A donor in a prolate valley

The masses along x, y and z are 1, 1 and 5. In effective atomic units H = ½p_x² + ½p_y² + 0.1p_z² − 1/r. Enclose E, the lowest level with L_z = m = 0 and even parity under z → −z, in the 3D continuum.

Bounds are rounded outwards (lower ones down, upper ones up). Gaps and percentages come from the printed numbers.

Lowering every inverse mass to 0.2 leaves a Coulomb level with n = 1, so E ≥ −1/(2·0.2·1²) ≥ −2.5000. The kinetic energy contains 0.1(p_x² + p_y² + p_z²) and 0.4(p_x² + p_y²). Each can take part of the charge, as a Coulomb problem in 3 and 2 dimensions with n ≥ 1 and 1/2. Shares in the ratio 0.2 : 0.2 give E ≥ −1/0.8 ≥ −1.2500. From above, the trial function e^(−λr) with nℓ = 1s has ⟨H⟩ = (11/30)λ² − λ, and λ = 1.4 gives E ≤ −0.6813.

To prove E ≥ ε, show that H − ε has no negative eigenvalue. For a share t of the kinetic energy, write H − ε = [t(p² + λ²)/2 − 1/r] + W. The bracket is diagonal in the Sturmians, which are Coulomb functions with the common exponent λ and ⟨1/r⟩ = 1. Its entries are tλn − 1, with n = radial nodes + ℓ + 1, so only the first few are negative. W is a sum of squares ‖Xψ‖². Projecting each Xψ on a few Sturmians can only lower it, and leaves a finite matrix (Bazley–Fox).

Take t = 0.2, λ = 2.9 and ε = −0.8411, so that W = 0.4(p_x² + p_y²) + 0.0001. Drop the last term, which is positive. Let c₁ to c₁₂ be ψ's coefficients on (nℓ) = 1s, 2s, 3s, 3d, 4s, 4d, 5s, 5d, 5g, 6s, 6d, 6g. The bracket is nonnegative on all others, and on these it gives
  −0.42c₁² + 0.16c₂² + 0.74c₃² + 0.74c₄² + 1.32c₅² + 1.32c₆² + 1.9c₇² + 1.9c₈² + 1.9c₉² + 2.48c₁₀² + 2.48c₁₁² + 2.48c₁₂².
Projected on n ≤ 5, the term in p_x² + p_y² adds
  0.7512(c₁ + (31√2/68)c₂ − (3√3/34)c₃ + (21√6/68)c₄ − (4/17)c₅ + (7/17)c₆ − (5√5/34)c₇ + (5√14/68)c₈ − (5√6/68)c₁₀ + (√21/34)c₁₁)²
  + 1.058(c₂ + (25√6/93)c₃ − (5√3/93)c₄ − (8√2/31)c₅ + (14√2/31)c₆ − (5√10/31)c₇ + (5√7/31)c₈ − (5√3/31)c₁₀ + (√42/31)c₁₁)²
  + 1.247(c₃ − (√2/10)c₄ + (3√3/10)c₅ − (3√3/50)c₆ − (√15/5)c₇ + (√42/10)c₈ − (3√2/10)c₁₀ + (3√7/25)c₁₁)²
  + 1.160(c₄ + (2√6/15)c₆ − (√21/21)c₈ + (2√105/21)c₉ − (√14/35)c₁₁ + (√42/21)c₁₂)²
  + 1.160(c₅ − (1/5)c₆ − (√6/3)c₁₀ + (2√21/15)c₁₁)²
  + 1.114(c₆ − (√21/14)c₁₁ + (5√7/14)c₁₂)².
The sum has the diagonal 0.331, 1.53, 2.46, 2.36, 3.00, 3.18, 3.00, 2.73, 3.00, 3.58, 3.23, 3.59. Eliminating c₁₂ down to c₁ gives the pivots 3.59, 3.19, 3.37, 2.97, 2.61, 2.62, 2.69, 2.45, 1.86, 1.62, 0.924, 0.013. With no negative pivots, E ≥ −0.8411.

Now every square is projected on n ≤ N + 1 and ℓ ≤ max ℓ + 1. The upper bound is Rayleigh–Ritz's on n ≤ N, with its own λ, and both are checked in interval arithmetic.
N | max ℓ | functions | λ | t | lower | upper | gap/binding | seconds, given λ
1 | 0 | 1 | 3.5 | 0.17 | −1.05 | −0.68 | 0.47 | 0.05
2 | 1 | 2 | 3 | 0.19 | −1.01 | −0.68 | 0.42 | 0.04
3 | 2 | 4 | 2.9 | 0.197 | −0.831 | −0.770 | 0.077 | 0.05
5 | 4 | 9 | 2.9 | 0.19 | −0.805 | −0.7869 | 0.023 | 0.06
7 | 6 | 16 | 4 | 0.099 | −0.7959 | −0.7899 | 0.0076 | 0.07
10 | 9 | 30 | 4 | 0.099 | −0.7931 | −0.79081 | 0.0029 | 0.05
14 | 10 | 54 | 5 | 0.063 | −0.79170 | −0.791035 | 8.4e-4 | 0.06
20 | 12 | 98 | 6 | 0.043 | −0.79127 | −0.791079 | 2.4e-4 | 0.07
28 | 15 | 168 | 8 | 0.024 | −0.791140 | −0.7910849 | 7.0e-5 | 0.1
40 | 19 | 310 | 10 | 0.015 | −0.791102 | −0.7910863 | 2.0e-5 | 0.2
56 | 24 | 572 | 15 | 0.007 | −0.7910907 | −0.7910865 | 5.3e-6 | 1
The binding energy obeys 0.7910865 ≤ −E ≤ 0.7910907, and relative gaps use its lower end. The earlier lower bounds fall short of the best upper one by 216% (heaviest mass), 58% (split charge) and 6.3% (the worked projection).

At N = 40 and ε = −0.791102, W = 0.4925(p_x² + p_y²) + 0.0925p_z² + 0.041102. Without the term in p_x² + p_y², the bound is −12; without p_z², the bound is −1.27.

Keeping only the lowest angular momenta, at N = 40 and the same λ, with t searched afresh:
max ℓ | its weight in ψ at N = 56 (uncertified) | lower | upper
0 | 0.9101 | −1.15 | −0.68
2 | 0.0823 | −0.815 | −0.775
4 | 0.0069 | −0.7935 | −0.7891
6 | 6.2e-4 | −0.79135 | −0.79085
8 | 6.0e-5 | −0.791130 | −0.791058

The best Ritz function's moments (uncertified), with the first trial's in brackets, are ⟨1/r⟩ ≈ 1.58 (1.40), ⟨x² + y²⟩ ≈ 1.13 (1.02), ⟨z²⟩ ≈ 0.166 (0.510), ⟨p_x² + p_y²⟩ ≈ 1.20 (1.31) and ⟨p_z²⟩ ≈ 1.89 (0.653).

Other levels, bounded the same way:
sector | level | lower | upper | level − E ≥ | ≤
m = 0, odd in z | 1 | −0.29331 | −0.29329 | 0.49777 | 0.49781
m = 1, even in z | 1 | −0.16126 | −0.16125 | 0.62982 | 0.62985
m = 1, odd in z | 1 | −0.09822 | −0.09820 | 0.69286 | 0.69290

Varying the mass along z:
mass along z | binding at least | at most
1.5 | 0.56944 | 0.56948
3.5 | 0.72386 | 0.72392
5 | 0.79108 | 0.79110
7 | 0.85488 | 0.85496